Casimir bounds for a Heisenberg magnet on a graph of seven sites and twelve bonds

Site i has spin sᵢ and spin vector Sᵢ (ħ = 1). Enclose the lowest eigenvalue E₀ of
  (a) H = S₁·S₂ + S₁·S₃ + 5S₂·S₃ + 2S₂·S₄ + 2S₂·S₅ + 5S₃·S₄ + 5S₃·S₅ + S₃·S₆ + S₃·S₇ + 2S₄·S₅ + S₄·S₇ + S₅·S₆, with spin 1 on sites 1, 3, 6 and 7; 1/2 on sites 2, 4 and 5
  (b) H = 3S₁·S₂ + S₁·S₃ + S₂·S₃ + S₂·S₄ + S₂·S₅ + S₃·S₄ + S₃·S₅ + S₃·S₆ + S₃·S₇ + S₄·S₅ + 3S₄·S₇ + 3S₅·S₆, with all spins 1/2

Bounds are rounded outwards (lower ones down, upper ones up). Percentages come from the rounded numbers as printed.

(a) Giving each term its own lowest eigenvalue, E₀ ≥ −57/2. Larger blocks can do better, and the addition of angular momenta solves some of them.

If the spins of two groups of sites add up to p ≥ q, the scalar product of their spin vectors is at least −q(p + 1). Allowing stars (a site with some of its neighbours), write H as the sum of the left sides in
  S₂·(S₁ + S₃ + S₄ + S₅) ≥ −(1/2)·4 = −2
  3S₃·(S₂ + S₄ + S₅) ≥ −3·1·(5/2) = −15/2
  S₃·(S₁ + S₂ + S₄ + S₅ + S₆ + S₇) ≥ −1·(11/2) = −11/2
  S₄·(S₂ + S₃ + S₅ + S₇) ≥ −2
  S₅·(S₂ + S₃ + S₄ + S₆) ≥ −2
The shared terms add up: 1 + 3 + 1 = 5 for S₂·S₃; 1 + 1 = 2 for S₂·S₄, S₂·S₅, S₄·S₅; 3 + 1 + 1 = 5 for S₃·S₄, S₃·S₅. So E₀ ≥ −19.

Over all pairs of a group with total spin S, Σ Sᵢ·Sⱼ = [S(S+1) − Σ sᵢ(sᵢ+1)]/2. Allowing fully connected groups, write H as the sum of the left sides in
  2S₃·(S₂ + S₄ + S₅) ≥ −2·1·(5/2) = −5
  S₁·S₂ + S₁·S₃ + S₂·S₃ ≥ (3/4 − 2·2 − 3/4)/2 = −2
  2[S₂·S₃ + S₂·S₄ + S₂·S₅ + S₃·S₄ + S₃·S₅ + S₄·S₅] ≥ 2(3/4 − 3·(3/4) − 2)/2 = −7/2
  S₃·S₄ + S₃·S₇ + S₄·S₇ ≥ −2
  S₃·S₅ + S₃·S₆ + S₅·S₆ ≥ −2
Here 2 + 1 + 2 = 5 for S₂·S₃; 2 + 2 + 1 = 5 for S₃·S₄, S₃·S₅. So E₀ ≥ −29/2 = −14.5. Allowing bipartite blocks (two groups with every bond between them) gains nothing.

For an upper bound, take the state with
  S₂ + S₄ + S₅ (spin 3/2) and S₃ coupled to spin 1/2 up, with scalar product −5/2 and ⟨S₂ᶻ⟩ = ⟨S₄ᶻ⟩ = ⟨S₅ᶻ⟩ = 5/18, ⟨S₃ᶻ⟩ = −1/3
  S₁ᶻ = S₆ᶻ = S₇ᶻ = 1
In a group of sites at its largest spin p, Sᵢ acts as sᵢ/p times the group's spin, and an inner bond gives sᵢsⱼ. The moments follow from a rule: if spins p and q are coupled to total spin S with Sᶻ = S, the first has the mean z component [S(S+1) + p(p+1) − q(q+1)]/(2S + 2). A bond between separate factors of the state gives ⟨Sᵢᶻ⟩⟨Sⱼᶻ⟩. This gives ⟨H⟩ = 5/18 − 1/3 + 5·(−5/6) + 2·(1/4) + 2·(1/4) + 5·(−5/6) + 5·(−5/6) − 1/3 − 1/3 + 2·(1/4) + 5/18 + 5/18 = −67/6 ≤ −11.1666.

Hence −14.5 ≤ E₀ ≤ −11.1666, a gap of 30% of the trial energy's depth below the spectrum's mean (at 0). Numerically (uncertified) E₀ ≈ −11.5854, so the lower bound has 87% of the slack.

(b) Term by term, E₀ ≥ −27/2.

Allowing stars, write H as the sum of the left sides in
  S₁·S₂ ≥ −(1/2)·(3/2) = −3/4
  S₄·S₇ ≥ −3/4
  S₅·S₆ ≥ −3/4
  S₁·(S₂ + S₃) ≥ −(1/2)·2 = −1
  (1/2)S₂·(S₁ + S₃) ≥ −(1/2)·(1/2)·2 = −1/2
  (1/2)S₂·(S₁ + S₃ + S₄ + S₅) ≥ −(1/2)·(1/2)·3 = −3/4
  (1/2)S₄·(S₃ + S₇) ≥ −1/2
  (1/2)S₄·(S₂ + S₃ + S₅ + S₇) ≥ −3/4
  (1/2)S₅·(S₃ + S₆) ≥ −1/2
  (1/2)S₅·(S₂ + S₃ + S₄ + S₆) ≥ −3/4
  S₆·(S₃ + S₅) ≥ −1
  S₇·(S₃ + S₄) ≥ −1
Here 1 + 1 + 1/2 + 1/2 = 3 for S₁·S₂; 1 + 1/2 + 1/2 + 1 = 3 for S₄·S₇, S₅·S₆; 1/2 + 1/2 = 1 for S₂·S₃, S₂·S₄, S₂·S₅, S₃·S₄, S₄·S₅, S₃·S₅. So E₀ ≥ −9.

Allowing fully connected groups, write H as the sum of the left sides in
  (3/2)S₁·S₂ ≥ −(3/2)·(1/2)·(3/2) = −9/8
  (3/2)S₄·S₇ ≥ −9/8
  (3/2)S₅·S₆ ≥ −9/8
  (1/2)S₂·(S₁ + S₄ + S₅) ≥ −(1/2)·(1/2)·(5/2) = −5/8
  (1/2)S₄·(S₂ + S₅ + S₇) ≥ −5/8
  (1/2)S₅·(S₂ + S₄ + S₆) ≥ −5/8
  S₁·S₂ + S₁·S₃ + S₂·S₃ ≥ (3/4 − 3·(3/4))/2 = −3/4
  S₃·S₄ + S₃·S₇ + S₄·S₇ ≥ −3/4
  S₃·S₅ + S₃·S₆ + S₅·S₆ ≥ −3/4
Here 3/2 + 1/2 + 1 = 3 for S₁·S₂, S₄·S₇, S₅·S₆; 1/2 + 1/2 = 1 for S₂·S₄, S₂·S₅, S₄·S₅. So E₀ ≥ −15/2 = −7.5. Allowing bipartite blocks gains nothing.

For an upper bound, take the state with
  the singlets S₁·S₂ = S₄·S₇ = S₅·S₆ = −3/4
  S₃ᶻ = 1/2
This gives ⟨H⟩ = 3·(−3/4) + 3·(−3/4) + 3·(−3/4) = −27/4 = −6.75.

Hence −7.5 ≤ E₀ ≤ −6.75, a gap of 11% of the trial energy's depth below the spectrum's mean (at 0). Numerically E₀ ≈ −6.8423, so the lower bound has 88% of the slack.